Two-electron density-matrix bounds for disiloxane (H₃SiOSiH₃), (12e, 12o)

The model geometry is D3d, with these bond lengths in Å: each Si–O 1.62; Si1–H1, Si1–H2, Si1–H3, Si2–H4, Si2–H5, Si2–H6 1.46. Angles: Si1–O–Si2 180°, H1–Si1–O 107°. Dihedrals: H1–Si1–Si2–H4 60°, H3–Si1–Si2–H4 180°. H is the Coulomb Hamiltonian of 12 electrons in the 12 natural orbitals of a ¹Ag CASSCF/cc-pVDZ solution, with 15 inner orbitals (6 ag, 1 bg, 2 au, 6 bu) kept full. This finite model is defined by its integrals in double precision, and its lower bounds say nothing about the continuum.

Orbitals (C2h labels; main atomic weights):
1 (ag): σ(Si–H); H 1s 49%, Si 3s 43%
2 (bu): σ(Si–H); H 1s 50%, Si 3s 36%
3 (ag): σ(Si1–H2, Si2–H6); Si 3p 40%, H2/H6 1s 39%
4 (bg): σ(Si–H); H1/H3/H4/H5 1s 59%, Si 3p 40%
5 (au): σ(Si–H); H1/H3/H4/H5 1s 63%, Si 3p 33%
6 (bu): σ(Si1–H2, Si2–H6); H2/H6 1s 42%, Si 3p 33%
7 (ag): σ*(Si–H); H 1s 48%, Si 3s 44%
8 (bu): σ*(Si–H); H 1s 48%, Si 3s 39%
9 (ag): σ*(Si1–H2, Si2–H6); Si 3p 52%, H2/H6 1s 26%
10 (bg): σ*(Si–H); Si 3p 52%, H1/H3/H4/H5 1s 39%
11 (au): σ*(Si–H); Si 3p 47%, H1/H3/H4/H5 1s 35%, non-valence 15%
12 (bu): σ*(Si1–H2, Si2–H6); Si 3p 47%, H2/H6 1s 23%, non-valence 15%

The determinant Φ with occupations |222222000000⟩ lies at −656.2794 hartree. E is H's lowest singlet eigenvalue, in millihartree (mEh) from there, and −E will be called the correlation energy. How closely does each positivity condition bound E, and what does it forbid?

Energy bounds are rounded outwards (lower ones down, upper ones up). The gaps and percentages that follow come from the printed numbers, and are rounded down where marked ≥.

⟨H⟩ is linear in the one- and two-electron density matrices (the moments), so its minimum under conditions that every state obeys is a lower bound, here certified in interval arithmetic. The minimizing moments are called the optimum. With annihilators a, occupations n = a†a and their total N, ⟨B†B⟩ ≥ 0 for any linear combination B of monomials aa (D), a†a† (Q) or a†a (G). For aaa (T1) or a†aa (T2), the three-electron terms cancel in ⟨B†B + BB†⟩ ≥ 0. The moments are spin-invariant, and obey the sum rules ⟨X(N − 12)⟩ = ⟨XS_z⟩ = 0 for X = 1 or a†a. So the 12 electrons form 21 singlet and 45 triplet pairs, as do the 12 holes. The 1,446 distinct moments fill blocks of these sizes.
operators | Ag | Bg | Au | Bu
D, Q, spin 0 | 26 | 16 | 16 | 20
D, Q, spin 1 | 14 | 16 | 16 | 20
G, spin 0 | 40 | 32 | 32 | 40
G, spin 1 | 40 | 32 | 32 | 40
T1, spin 1/2 | 148 | 138 | 138 | 148
T1, spin 3/2 | 52 | 58 | 58 | 52
T2, spin 1/2 | 448 | 416 | 416 | 448
T2, spin 3/2 | 200 | 196 | 196 | 200

H couples Φ by V = 62 mEh to a function with occupations |221221110000⟩ that lies Δ = 1866 above it, so those two alone reach about Δ/2 − √(V² + Δ²/4) = −2.1. Full CI (57,008 ¹Ag functions) gives a state Ψ with the leading weights |222222000000⟩ 0.948, |221221110000⟩ 0.0023, |222112110000⟩ 0.0023, |222112000110⟩ 0.0022, |221221001001⟩ 0.0022, |112222110000⟩ 0.0013 and occupations 1.987, 1.986, 1.981, 1.981, 1.980, 1.980, 0.025, 0.024, 0.015, 0.015, 0.013, 0.013. Ψ proves E ≤ −79.2237 and is numerically exact, so a lower bound's gap to that is its own slack. Among cheaper upper bounds, CISD (193 functions) gives −75.9, CISDT (1,523 functions) gives −76.1 and CISDTQ (7,174 functions) gives −79.163.

In the ladder, Pauli caps each spin orbital at one electron. An eigenvalue is the least value of a condition's mean square over B with coefficients of norm 1, and the last column has those below −10⁻⁵ of the next two conditions, at each optimum.
conditions | E ≥ | gap | gap over −E | seconds | eigenvalues
D | −8216 | 8136.7763 | 10271% | 1.7 | Q −4.9, G −30
D+Pauli | −6716 | 6636.7763 | 8377% | 1.8 | Q −1.0, G −10
DQ | −2396 | 2316.7763 | 2924% | 1.9 | G −5.0, T1 −0.50
DG | −89.30 | 10.0763 | 13% | 2.6 | Q −0.013, T1 −0.011
DQG | −87.10 | 7.8763 | 9.9% | 3.1 | T1 −0.0056, T2 −0.010
DQG+T1 | −80.120 | 0.8963 | 1.1% | 7.5 | T2 −0.0035
DQG+T2 | −79.2551 | 0.0314 | 0.040% | 71 | –
DQG+T1+T2 | −79.2551 | 0.0314 | 0.040% | 72 | –

D alone lets orbital 1 [σ(Si–H)] hold 5.82 electrons, and Pauli closes 18% of the D gap.

The D+Pauli optimum violates Q, for example on orbitals 5 [σ(Si–H)] and 6 [σ(Si1–H2, Si2–H6)]. For B = a†₅↑a†₆↑, B†B = (1−n₅↑)(1−n₆↑) = 1 − n₅↑ − n₆↑ + n₅↑n₆↑ has the rounded mean 0.000 in Ψ, but −1.000 in that optimum. In all, Q closes 65% of the D+Pauli gap. Imposing this inequality alone gives E ≥ −6656, or 1.4% of the gain from Q. All of Q on these 2 orbitals gives E ≥ −6655, or 1.4% of that gain.

The DQ optimum violates G, for example on orbitals 9, 12 [σ*(Si1–H2, Si2–H6)]. Take B₁ = a†₁₂↑a₉↓ and B₂ = a†₉↑a₁₂↓.
rounded mean of | Ψ | DQ
B₁†B₁ = n₉↓(1−n₁₂↑) = n₉↓ − n₉↓n₁₂↑ | 0.006 | −0.729
B₂†B₂ = (1−n₉↑)n₁₂↓ = n₁₂↓ − n₉↑n₁₂↓ | 0.005 | −0.729
B₁†B₂ = a†₉↓a₁₂↑a†₉↑a₁₂↓ = −a†₉↑a†₉↓a₁₂↓a₁₂↑ | −0.002 | 1.749
The last column's −0.729 for B₁ is already impossible, and the cross term makes it worse. For B = B₁ − B₂, ⟨B†B⟩ = −0.729 − 0.729 − 2×1.749 = −4.956, against 0.015 in Ψ. In all, G closes 99.7% of the DQ gap. Imposing this 2×2 block alone gives E ≥ −2392, or 0.2% of the gain from G. All of G on these 2 orbitals gives E ≥ −2392, or 0.2% of that gain.

The DG optimum violates Q, for example on orbitals 3 [σ(Si1–H2, Si2–H6)], 5 [σ(Si–H)], 6 [σ(Si1–H2, Si2–H6)] and 7 [σ*(Si–H)]. Take B₁ = a†₇↑a†₇↓, B₂ = a†₆↑a†₆↓, B₃ = a†₅↑a†₅↓ and B₄ = a†₃↑a†₃↓.
rounded mean of | Ψ | DG
B₁†B₁ = (1−n₇↑)(1−n₇↓) = 1 − n₇↑ − n₇↓ + n₇↑n₇↓ | 0.9780 | 0.9794
B₂†B₂ = (1−n₆↑)(1−n₆↓) = 1 − n₆↑ − n₆↓ + n₆↑n₆↓ | 0.0032 | 0.0056
B₃†B₃ = (1−n₅↑)(1−n₅↓) = 1 − n₅↑ − n₅↓ + n₅↑n₅↓ | 0.0032 | 0.0056
B₄†B₄ = (1−n₃↑)(1−n₃↓) = 1 − n₃↑ − n₃↓ + n₃↑n₃↓ | 0.0029 | 0.0055
B₁†B₂ = a₇↓a₇↑a†₆↑a†₆↓ = a†₆↑a†₆↓a₇↓a₇↑ | −0.0256 | −0.0288
B₁†B₃ = a₇↓a₇↑a†₅↑a†₅↓ = a†₅↑a†₅↓a₇↓a₇↑ | −0.0256 | −0.0288
B₁†B₄ = a₇↓a₇↑a†₃↑a†₃↓ = a†₃↑a†₃↓a₇↓a₇↑ | −0.0237 | −0.0152
B₂†B₃ = a₆↓a₆↑a†₅↑a†₅↓ = a†₅↑a†₅↓a₆↓a₆↑ | 0.0013 | −0.0021
B₂†B₄ = a₆↓a₆↑a†₃↑a†₃↓ = a†₃↑a†₃↓a₆↓a₆↑ | 0.0030 | −0.0002
B₃†B₄ = a₅↓a₅↑a†₃↑a†₃↓ = a†₃↑a†₃↓a₅↓a₅↑ | 0.0013 | −0.0042
For B = B₁ + 7B₂ + 12B₃ + 10B₄, the last column gives ⟨B†B⟩ = 0.9794 + 49×0.0056 + 144×0.0056 + 100×0.0055 − 14×0.0288 − 24×0.0288 − 20×0.0152 − 168×0.0021 − 140×0.0002 − 240×0.0042 = −0.1770, against 1.3892 in Ψ. In all, Q closes 22% of the DG gap. Imposing this 4×4 block alone gains next to nothing. All of Q on these 4 orbitals gains next to nothing.

The DQG optimum violates T1, for example on orbitals 1, 4, 5 [σ(Si–H)], 6 [σ(Si1–H2, Si2–H6)], 8 [σ*(Si–H)], 9 [σ*(Si1–H2, Si2–H6)] and 10 [σ*(Si–H)]. Take B₁ = a₈↓a₄↑a₁↑, B₂ = a₉↓a₆↑a₄↑ and B₃ = a₁₀↓a₅↑a₄↑ (braces are anticommutators).
rounded mean of | Ψ | DQG
{B₁†, B₁} = n₁↑n₄↑n₈↓ + (1−n₁↑)(1−n₄↑)(1−n₈↓) = 1 − n₁↑ − n₄↑ − n₈↓ + n₁↑n₄↑ + n₁↑n₈↓ + n₄↑n₈↓ | 0.00840 | 0.00687
{B₂†, B₂} = n₄↑n₆↑n₉↓ + (1−n₄↑)(1−n₆↑)(1−n₉↓) | 0.00453 | 0.00197
{B₃†, B₃} = n₄↑n₅↑n₁₀↓ + (1−n₄↑)(1−n₅↑)(1−n₁₀↓) | 0.00300 | 0.00129
{B₁†, B₂} = −[n₄↑ + (1−n₄↑)]a†₁↑a†₈↓a₉↓a₆↑ = −a†₁↑a†₈↓a₉↓a₆↑ | 0.00139 | 0.00149
{B₁†, B₃} = −[n₄↑ + (1−n₄↑)]a†₁↑a†₈↓a₁₀↓a₅↑ = −a†₁↑a†₈↓a₁₀↓a₅↑ | −0.00139 | −0.00149
{B₂†, B₃} = [n₄↑ + (1−n₄↑)]a†₆↑a†₉↓a₁₀↓a₅↑ = a†₆↑a†₉↓a₁₀↓a₅↑ | 0.00059 | 0.00146
For B = B₁ − 2B₂ + 2B₃, the last column gives ⟨B†B + BB†⟩ = 0.00687 + 4×0.00197 + 4×0.00129 − 4×0.00149 − 4×0.00149 − 8×0.00146 = −0.00369, against 0.02268 in Ψ. In all, T1 closes 89% of the DQG gap. Imposing this 3×3 block alone gains next to nothing. All of T1 on these 7 orbitals gains next to nothing.

The DQG optimum violates T2, for example on orbitals 7, 8, 10, 11 [σ*(Si–H)]. Take B₁ = a†₈↓a₁₁↑a₈↑ and B₂ = a†₁₀↓a₈↑a₇↑.
rounded mean of | Ψ | DQG
{B₁†, B₁} = n₈↑(1−n₈↓)n₁₁↑ + (1−n₈↑)n₈↓(1−n₁₁↑) = n₈↓ − n₈↑n₈↓ + n₈↑n₁₁↑ − n₈↓n₁₁↑ | 0.0077 | 0.0058
{B₂†, B₂} = n₇↑n₈↑(1−n₁₀↓) + (1−n₇↑)(1−n₈↑)n₁₀↓ | 0.0041 | 0.0002
{B₁†, B₂} = −[n₈↑ + (1−n₈↑)]a†₁₀↓a†₁₁↑a₈↓a₇↑ = −a†₁₀↓a†₁₁↑a₈↓a₇↑ | −0.0019 | −0.0024
In the last column the cross term's size exceeds the Cauchy–Schwarz limit √(0.0058×0.0002) = 0.0011. For B = B₁ + 2B₂, ⟨B†B + BB†⟩ = 0.0058 + 4×0.0002 − 4×0.0024 = −0.0030, against 0.0165 in Ψ. In all, T2 closes 99.6% of the DQG gap. Imposing this 2×2 block alone gains next to nothing. All of T2 on these 4 orbitals gains next to nothing.

T2 closes 96% of the DQG+T1 gap. Its eigenvalue −0.0035 at that optimum belongs to B = 0.23 a†₃↓a₆↓a₆↑ − 0.22 a†₆↓a₆↑a₃↓ + 0.22 a†₇↓a₈↓a₆↑ + 0.21 a†₇↑a₈↑a₆↑ + 0.20 a†₈↓a₇↓a₆↑ + …

The optima's moments, here and above, are uncertified. In this selection, n with no arrow counts both spins, and S is an orbital's spin.
rounded mean of | Ψ | DQG+T1+T2 | DQG+T1 | DQG | DQ
n₁ | 1.987 | 1.987 | 1.987 | 1.984 | 1.000
n₂ | 1.986 | 1.986 | 1.986 | 1.984 | 1.000
n₃, n₄ | 1.981 | 1.981 | 1.980 | 1.980 | 1.000
n₅, n₆ | 1.980 | 1.980 | 1.979 | 1.979 | 1.000
n₇ | 0.025 | 0.025 | 0.026 | 0.025 | 1.000
n₈ | 0.024 | 0.024 | 0.025 | 0.024 | 1.000
n₉, n₁₀ | 0.015 | 0.015 | 0.015 | 0.017 | 1.000
n₁₁, n₁₂ | 0.013 | 0.013 | 0.013 | 0.016 | 1.000
a†₇↑a†₇↓a₅↓a₅↑ | −0.026 | −0.026 | −0.026 | −0.031 | 1.514
a†₁₀↑a†₁₀↓a₅↓a₅↑ | −0.025 | −0.025 | −0.023 | −0.026 | 1.749
a†₉↑a†₉↓a₃↓a₃↑ | −0.025 | −0.025 | −0.028 | −0.034 | −1.748
S₇·S₈ | −0.005 | −0.005 | −0.002 | −0.004 | 1.232
S₃·S₆ | −0.004 | −0.004 | −0.003 | −0.003 | 1.843

So −79.2551 ≤ E ≤ −79.2237. CISD provably holds at least 75.9/87.10 ≥ 87.1% of the correlation energy by DQG, and 75.9/79.2551 ≥ 95.7% by DQG+T1+T2.